Masses 1, 5, 10 and 10 with charges 2, 1, 1 and 2 in a 3D trap, at coupling 0.2

In the 3D continuum (ħ = 1), with no exchange symmetry imposed,
H = p₁²/2 + p₂²/10 + p₃²/20 + p₄²/20 + r₁² + r₂²/2 + r₃²/2 + r₄² + 0.4/r₁₂ + 0.4/r₁₃ + 0.8/r₁₄ + 0.2/r₂₃ + 0.4/r₂₄ + 0.4/r₃₄.
Bound the lowest energy E.

Final and intermediate bounds are rounded outwards (lower ones down, upper ones up), with their coefficients rounded in the safe direction. Gaps come from the printed bounds.

1. No repulsion. Dropping the positive repulsion leaves independent oscillators, so E ≥ (3/2)(√2 + √5/5 + √10/10 + √5/5) ≥ 3.937.

2. Tangents. By convexity in r², g/r ≥ 3g/(2d) − gr²/(2d³):
d = 1.5: 0.4/r₁₂ ≥ 0.4 − 0.119r₁₂²/2
d = 1.4: 0.4/r₁₃ ≥ 0.4285 − 0.146r₁₃²/2
d = 1.4: 0.8/r₁₄ ≥ 0.8571 − 0.292r₁₄²/2
d = 1.3: 0.2/r₂₃ ≥ 0.2307 − 0.092r₂₃²/2
d = 1.2: 0.4/r₂₄ ≥ 0.5 − 0.232r₂₄²/2
d = 1.2: 0.4/r₃₄ ≥ 0.5 − 0.232r₃₄²/2
The potential is then at least 2.9163 + Σ Kᵢⱼrᵢ·rⱼ/2, with K = [1.443, 0.119, 0.146, 0.292; 0.119, 0.557, 0.092, 0.232; 0.146, 0.092, 0.53, 0.232; 0.292, 0.232, 0.232, 1.244].

3. A sum of squares. For symmetric B and the mass matrix M, Σ ‖(∇ⱼ + (Br)ⱼ)ψ‖²/(2mⱼ) ≥ 0 says that the kinetic energy plus r·BM⁻¹Br/2 is at least (3/2)Σ Bᵢᵢ/mᵢ. B = [1.19, 0.07, 0.1, 0.18; 0.07, 1.62, 0.13, 0.32; 0.1, 0.13, 2.22, 0.37; 0.18, 0.32, 0.37, 3.41] leaves
K − BM⁻¹B = [0.02168, 0.00596, −0.00368, 0.00824; 0.00596, 0.01529, 0.00218, 0.00179; −0.00368, 0.00218, 0.01009, −0.00263; 0.00824, 0.00179, −0.00263, 0.01462],
which is diagonally dominant, hence nonnegative. Dropping it, E ≥ 2.9163 + (3/2)(1.19 + 1.62/5 + 2.22/10 + 3.41/10) ≥ 6.031.

4. A Gaussian trial state. In exp(−r·Cr/20), ⟨pᵢ²⟩ = 0.15Cᵢᵢ, and each Cartesian component has the covariance 5C⁻¹. A component of rᵢⱼ has the variance σ² = 5(C⁻¹ᵢᵢ + C⁻¹ⱼⱼ − 2C⁻¹ᵢⱼ), and ⟨1/rᵢⱼ⟩ = √(2/π)/σ. Take C = [11, 1, 1, 3; 1, 15, 2, 3; 1, 2, 20, 5; 3, 3, 5, 31], whose leading minors are 11, 164, 3225, 92584, with C⁻¹ = [8681, −398, −202, −769; −398, 6364, −492, −498; −202, −492, 4868, −718; −769, −498, −718, 3225]/92584.
Kinetic energy: 0.075(11 + 15/5 + 20/10 + 31/10) = 1.4325
Trap: (15/2)(2·8681 + 6364 + 4868 + 2·3225)/92584 ≤ 2.8389
Repulsion: √(37033.6/π)·(0.4/√15841 + 0.4/√13953 + 0.8/√13444 + 0.2/√12216 + 0.4/√10585 + 0.4/√9529) ≤ 2.5254
So E ≤ 1.4325 + 2.8389 + 2.5254 ≤ 6.797.

Result: 6.031 ≤ E ≤ 6.797. The gap is 26.8% of the trial energy's rise above step 1, 2.86.

Second case. With no exchange symmetry imposed,
H = p₁²/2 + p₂²/10 + p₃²/20 + p₄²/20 + r₁² + r₂²/2 + r₃²/2 + r₄² + 1/r₁₂ + 1/r₁₃ + 2/r₁₄ + 0.5/r₂₃ + 1/r₂₄ + 1/r₃₄.

1. No repulsion. As in the last case.

2. Tangents. By convexity in r², g/r ≥ 3g/(2d) − gr²/(2d³):
d = 1.7: 1/r₁₂ ≥ 0.8823 − 0.204r₁₂²/2
d = 1.7: 1/r₁₃ ≥ 0.8823 − 0.204r₁₃²/2
d = 1.6: 2/r₁₄ ≥ 1.875 − 0.489r₁₄²/2
d = 1.6: 0.5/r₂₃ ≥ 0.4687 − 0.123r₂₃²/2
d = 1.5: 1/r₂₄ ≥ 1 − 0.297r₂₄²/2
d = 1.5: 1/r₃₄ ≥ 1 − 0.297r₃₄²/2
The potential is then at least 6.1083 + Σ Kᵢⱼrᵢ·rⱼ/2, with K = [1.103, 0.204, 0.204, 0.489; 0.204, 0.376, 0.123, 0.297; 0.204, 0.123, 0.376, 0.297; 0.489, 0.297, 0.297, 0.917].

3. A sum of squares. B = [1.03, 0.14, 0.15, 0.36; 0.14, 1.26, 0.18, 0.46; 0.15, 0.18, 1.75, 0.51; 0.36, 0.46, 0.51, 2.66] leaves
K − BM⁻¹B = [0.02297, 0.00526, −0.00015, 0.00191; 0.00526, 0.01448, 0.00168, −0.00086; −0.00015, 0.00168, 0.01476, 0.00153; 0.00191, −0.00086, 0.00153, 0.01151],
which is diagonally dominant, hence nonnegative. Dropping it, E ≥ 6.1083 + (3/2)(1.03 + 1.26/5 + 1.75/10 + 2.66/10) ≥ 8.692.

4. A Gaussian trial state. Take C = [10, 2, 2, 4; 2, 12, 2, 5; 2, 2, 14, 6; 4, 5, 6, 24], whose leading minors are 10, 116, 1552, 29928, with C⁻¹ = [3274, −332, −242, −416; −332, 2776, −140, −488; −242, −140, 2422, −536; −416, −488, −536, 1552]/29928.
Kinetic energy: 0.075(10 + 12/5 + 14/10 + 24/10) = 1.215
Trap: (15/2)(2·3274 + 2776 + 2422 + 2·1552)/29928 ≤ 3.7215
Repulsion: √(11971.2/π)·(1/√6714 + 1/√6180 + 2/√5658 + 0.5/√5478 + 1/√5304 + 1/√5046) ≤ 5.3136
So E ≤ 1.215 + 3.7215 + 5.3136 ≤ 10.251.

Result: 8.692 ≤ E ≤ 10.251. The gap is 24.7% of the trial energy's rise above step 1, 6.314.

Third case. With no exchange symmetry imposed,
H = p₁²/2 + p₂²/10 + p₃²/20 + p₄²/20 + r₁² + r₂²/2 + r₃²/2 + r₄² + 2/r₁₂ + 2/r₁₃ + 4/r₁₄ + 1/r₂₃ + 2/r₂₄ + 2/r₃₄.

1. No repulsion. Dropping the positive repulsion leaves independent oscillators, so E ≥ (3/2)(√2 + √5/5 + √10/10 + √5/5) ≥ 3.93.

2. Tangents. By convexity in r², g/r ≥ 3g/(2d) − gr²/(2d³):
d = 2: 2/r₁₂ ≥ 1.5 − 0.25r₁₂²/2
d = 2: 2/r₁₃ ≥ 1.5 − 0.25r₁₃²/2
d = 1.9: 4/r₁₄ ≥ 3.157 − 0.584r₁₄²/2
d = 2: 1/r₂₃ ≥ 0.75 − 0.125r₂₃²/2
d = 1.84: 2/r₂₄ ≥ 1.630 − 0.322r₂₄²/2
d = 1.84: 2/r₃₄ ≥ 1.630 − 0.322r₃₄²/2
The potential is then at least 10.167 + Σ Kᵢⱼrᵢ·rⱼ/2, with K = [0.916, 0.25, 0.25, 0.584; 0.25, 0.303, 0.125, 0.322; 0.25, 0.125, 0.303, 0.322; 0.584, 0.322, 0.322, 0.772].

3. A sum of squares. B = [0.93, 0.19, 0.2, 0.48; 0.19, 1.07, 0.16, 0.52; 0.2, 0.16, 1.47, 0.59; 0.48, 0.52, 0.59, 2.11] leaves
K − BM⁻¹B = [0.01684, 0.00448, 0.0002, 0.00476; 0.00448, 0.00832, −0.00144, 0.00036; 0.0002, −0.00144, 0.00698, −0.00186; 0.00476, 0.00036, −0.00186, 0.0075],
which is diagonally dominant, hence nonnegative. Dropping it, E ≥ 10.167 + (3/2)(0.93 + 1.07/5 + 1.47/10 + 2.11/10) = 12.42.

4. A Gaussian trial state. Take C = [9, 2, 1, 6; 2, 10, 5, 5; 1, 5, 15, 5; 6, 5, 5, 18], whose leading minors are 9, 86, 1075, 13000, with C⁻¹ = [1875, −125, 125, −625; −125, 1707, −459, −305; 125, −459, 1083, −215; −625, −305, −215, 1075]/13000.
Kinetic energy: 0.075(9 + 10/5 + 15/10 + 18/10) ≤ 1.073
Trap: (15/2)(2·1875 + 1707 + 1083 + 2·1075)/13000 ≤ 5.014
Repulsion: √(5200/π)·(2/√3832 + 2/√2708 + 4/√4200 + 1/√3708 + 2/√3392 + 2/√2588) ≤ 9.054
So E ≤ 1.073 + 5.014 + 9.054 ≤ 15.15.

Result: 12.42 ≤ E ≤ 15.15. The gap is 24.3% of the trial energy's rise above step 1, 11.22.